23 free fermions in a polyomino of 16 squares

· · A B C ·
D E F G H ·
· I J K L M
N O · · · ·
P · · · · ·

A to P are unit squares. Spinless fermions fill the lowest 23 levels λₙ of the continuum −∇² in their union, which has hard walls. Bound each level and the total energy. Which level is sin πx sin πy?

Bounds are rounded outwards (lower ones down, upper ones up). Gaps and percentages come from the printed bounds.

With area 16, the Li–Yau bound on the sum is 2π×23²/16 ≥ 207.7. Cutting the region into rectangles, and freeing each side that isn't entirely wall, lowers every level. A rectangle's levels are π² times the sum of (half-waves/length)² along x and y:

piece | size | hard on | levels/π²
ABCFGHJKL | 3×3 | bottom, top | 0 + (1/3)² = 1/9; (1/3)² + (1/3)² = 2/9; 0 + (2/3)² = 4/9; (1/3)² + (2/3)² = 5/9; (2/3)² + (1/3)² = 5/9; (2/3)² + (2/3)² = 8/9; 0 + 1 = 1; (1/3)² + 1 = 10/9; 1 + (1/3)² = 10/9; (2/3)² + 1 = 13/9; 1 + (2/3)² = 13/9; 0 + (4/3)² = 16/9; (1/3)² + (4/3)² = 17/9; (4/3)² + (1/3)² = 17/9; too high: 1 + 1 = 2
D | 1×1 | left, bottom, top | (1/2)² + 1 = 5/4; too high: (3/2)² + 1 = 13/4
EIO | 1×3 | bottom, top | 0 + (1/3)² = 1/9; 0 + (2/3)² = 4/9; 0 + 1 = 1; 1 + (1/3)² = 10/9; 1 + (2/3)² = 13/9; 0 + (4/3)² = 16/9; too high: 1 + 1 = 2
M | 1×1 | right, bottom, top | (1/2)² + 1 = 5/4; too high: (3/2)² + 1 = 13/4
NP | 1×2 | left, bottom, top | (1/2)² + (1/2)² = 1/2; (1/2)² + 1 = 5/4; too high: (1/2)² + (3/2)² = 5/2

Hard partitions raise every level:

piece | size | levels/π²
ABCFGHJKL | 3×3 | (1/3)² + (1/3)² = 2/9; (1/3)² + (2/3)² = 5/9; (2/3)² + (1/3)² = 5/9; (2/3)² + (2/3)² = 8/9; (1/3)² + 1 = 10/9; 1 + (1/3)² = 10/9; (2/3)² + 1 = 13/9; 1 + (2/3)² = 13/9; (1/3)² + (4/3)² = 17/9; (4/3)² + (1/3)² = 17/9; 1 + 1 = 2; (2/3)² + (4/3)² = 20/9; (4/3)² + (2/3)² = 20/9; 1 + (4/3)² = 25/9; (4/3)² + 1 = 25/9; too high: (1/3)² + (5/3)² = 26/9
D, M | 1×1 | 1 + 1 = 2; too high: 1 + 2² = 5
EIO | 1×3 | 1 + (1/3)² = 10/9; 1 + (2/3)² = 13/9; 1 + 1 = 2; 1 + (4/3)² = 25/9; too high: 1 + (5/3)² = 34/9
NP | 1×2 | 1 + (1/2)² = 5/4; 1 + 1 = 2; too high: 1 + (3/2)² = 13/4

Crouzeix–Raviart levels μₙ on triangles of diameter at most h give 1/λₙ ≤ 1/μₙ + (0.1893h)² (Liu). This proves λ₂₅ ≥ 26.7, which lets the Lehmann–Goerisch method turn 24 piecewise polynomial Ritz functions into lower bounds. Level by level, there are four lower bounds and two upper ones:

n | ≥ cut | ≥ enclosing 6×5 box | ≥ Liu | ≥ Lehmann | ≤ Ritz | ≤ partitioned
1 | 1.09 | 0.66 | 1.90 | 1.9173 | 1.9174 | 2.20
2 | 1.09 | 1.49 | 3.85 | 3.8879 | 3.8880 | 5.49
3 | 2.19 | 1.85 | 5.25 | 5.2854 | 5.2855 | 5.49
4 | 4.38 | 2.67 | 6.32 | 6.3890 | 6.3891 | 8.78
5 | 4.38 | 2.86 | 8.05 | 8.1626 | 8.1627 | 10.97
6 | 4.93 | 3.82 | 8.38 | 8.5580 | 8.5582 | 10.97
7 | 5.48 | 4.04 | 9.98 | 10.1177 | 10.1178 | 10.97
8 | 5.48 | 4.64 | 10.12 | 10.2519 | 10.2520 | 12.34
9 | 8.77 | 4.78 | 11.00 | 11.1367 | 11.1368 | 14.26
10 | 9.86 | 5.96 | 12.27 | 12.4458 | 12.4460 | 14.26
11 | 9.86 | 6.02 | 12.79 | 12.9688 | 12.9689 | 14.26
12 | 10.96 | 6.59 | 13.58 | 13.7745 | 13.7747 | 18.65
13 | 10.96 | 7.24 | 14.84 | 15.0581 | 15.0583 | 18.65
14 | 10.96 | 7.41 | 15.72 | 15.9807 | 15.9809 | 19.74
15 | 12.33 | 7.93 | 17.41 | 17.6915 | 17.6918 | 19.74
16 | 12.33 | 8.43 | 17.82 | 18.1444 | 18.1445 | 19.74
17 | 12.33 | 8.78 | 18.30 | 18.5583 | 18.5593 | 19.74
18 | 14.25 | 10.14 | 19.35 | 19.7391 | 19.7393 | 19.74
19 | 14.25 | 10.26 | 20.06 | 20.4587 | 20.4596 | 21.94
20 | 14.25 | 10.40 | 20.92 | 21.3212 | 21.3227 | 21.94
21 | 17.54 | 10.70 | 22.28 | 22.7788 | 22.7818 | 27.42
22 | 17.54 | 10.96 | 22.77 | 23.3014 | 23.3032 | 27.42
23 | 18.64 | 11.44 | 24.46 | 25.0412 | 25.0482 | 27.42

Below, bracketing sums the cut and partitioned columns, and the finer Liu row and the last row sum theirs. The other rows are separate runs. Rows with a polynomial degree use Lehmann–Goerisch and Ritz, on meshes that are plain or graded towards the re-entrant corners. Liu's totals are compared with the last upper bound.

method | size | total ≥ | total ≤ | gap/upper | time
bracketing | 5 and 5 pieces | 223 | 373 | 40% | –
Liu, h = 0.50 | 360 edges | 256.5 | – | 21% | 70 ms
Liu, h = 0.13 | 6048 edges | 317.4 | – | 1.7% | 0.9 s
degree 2 | 105 functions | no bound, as Ritz value 24 is 30.79 | 356.4 | – | 7 ms
degree 3 | 253 functions | no bound, as Ritz value 24 is 26.76 | 325.5 | – | 10 ms
degree 3, graded | 865 functions | 303 | 325 | 6.8% | 70 ms
degree 5, graded | 4221 functions | 322.969 | 322.987 | 0.0056% | 0.4 s

The function sin πx sin πy vanishes on every grid line, so 2π² = 19.739… is an exact level. Only the enclosure of λ₁₈ contains it, so it is that level, and simple. It has 16 nodal domains, where Courant's theorem allows 18.